Casimir inequalities for a spin-(½, ½, 3/2) Heisenberg strip with three sites and two octagons per cell

Each cell n ∈ ℤ has spins aₙ, bₙ and cₙ of lengths ½, ½ and 3/2 (ħ = 1), and

H = Σₙ [aₙ·bₙ + bₙ·cₙ₊₁ + aₙ·cₙ + cₙ·aₙ₊₂].

Bound the ground-state energy per cell, e, in exact rationals by adding angular momenta.

Bounds and percentage ranges are rounded outwards (lower ends down, upper ends up). The gap and percentages come from the printed bounds.

Averaged over n, let x = ⟨aₙ·bₙ⟩, y = ⟨bₙ·cₙ₊₁⟩, z = ⟨aₙ·cₙ⟩ and u = ⟨cₙ·aₙ₊₂⟩, so that e = x + y + z + u. A block here is two groups of spins, with one coupling inside each and one between them. The pairs in a group of total length A add up to [A(A + 1) − Σs(s + 1)]/2, and groups of lengths A ≥ B have a scalar product in [−B(A + 1), AB]. A block's lowest level is a linear inequality on the means, and a linear program combines these.

Single bonds give x ≥ −3/4, y ≥ −5/4, z ≥ −5/4 and u ≥ −5/4, so e ≥ −3/4 − 5/4 − 5/4 − 5/4 = −9/2 = −4.5.

Blocks of three spins:
- b₁·(a₁ + c₂) ≥ −½×(2 + 1), so x + y ≥ −3/2 (the last optimum had −2).
- a₃·(c₁ + c₃) ≥ −½×(3 + 1), so z + u ≥ −2 (was −5/2).
Then e = (x + y) + (z + u) ≥ −3/2 − 2 = −7/2 = −3.5. An optimal point is x = −1/4, y = −5/4, z = −5/4, u = −3/4. Such blocks of four, five or six gain nothing in x, y, z and u alone.

All two-group blocks of up to six among nine consecutive spins (ordered a₁, b₁, c₁, a₂, …), with 24 unknowns, stay at −7/2.

From above, take products of blocks in which two groups at full length are coupled to their least total spin. The projection theorem gives the moments, and a bond between blocks has their product. Periods of 1, 2 and 3 cells were searched.
- Single spins, repeated every two cells: point a₁, b₂, c₂ up and b₁, c₁, a₂ down. Then x = −1/4, y = −3/4, z = −3/4 and u = −3/4, so e ≤ −5/2 = −2.5.
- Pairs, repeated every two cells: couple c₂ with b₁ to total spin 1, pointing up, so that ⟨b₁·c₂⟩ = −5/4, ⟨cᶻ₂⟩ = 5/4 and ⟨bᶻ₁⟩ = −1/4; likewise c₃ with b₂, pointing down; point a₁ up and a₂ down. Then x = −1/8, y = −5/4, z = −5/8 and u = −5/8, so e ≤ −21/8 = −2.625.
- Up to five spins, repeated every two cells: couple a₁ + c₂ (spin 2) with b₁ to total spin 3/2, pointing up, so that ⟨a₁·b₁⟩ = −3/8, ⟨b₁·c₂⟩ = −9/8, ⟨aᶻ₁⟩ = 9/20, ⟨cᶻ₂⟩ = 27/20 and ⟨bᶻ₁⟩ = −3/10; likewise a₂ + c₃ with b₂, pointing down. Then x = −3/8, y = −9/8, z = −243/400 and u = −243/400, so e ≤ −543/200 = −2.715.

Numerically, locally translation-invariant density matrices on 9 spins certify e ≥ −3.365 (2 s for the best cluster tried), and a matrix-product state of bond dimension 32 certifies e ≤ −3.263 (2 s). The gap between the rational bounds −7/2 and −543/200 is 0.785, about 24% of |e| ≈ 3.263. By the numerical bounds, the rational lower bound's own error is 17 to 31% of that gap.

The matrix-product state has x = −0.225, y = −1.173, z = −0.935 and u = −0.929 (uncertified). Its excess over −7/2, which includes its own error, is the sum of each inequality's slack times its multiplier:

inequality | slack | multiplier | product
x + y ≥ −3/2 | 0.102 | 1 | 0.102
z + u ≥ −2 | 0.136 | 1 | 0.136

These products, from the rounded means, add up to 0.238.

With coupling J on the u bonds, e = x + y + z + Ju. The inequalities above give:

J | optimal x, y, z, u | e ≥
0 to 1 | −1/4, −5/4, −5/4, −3/4 | −11/4 − (3/4)J
1 to 4 | −1/4, −5/4, −3/4, −5/4 | −9/4 − (5/4)J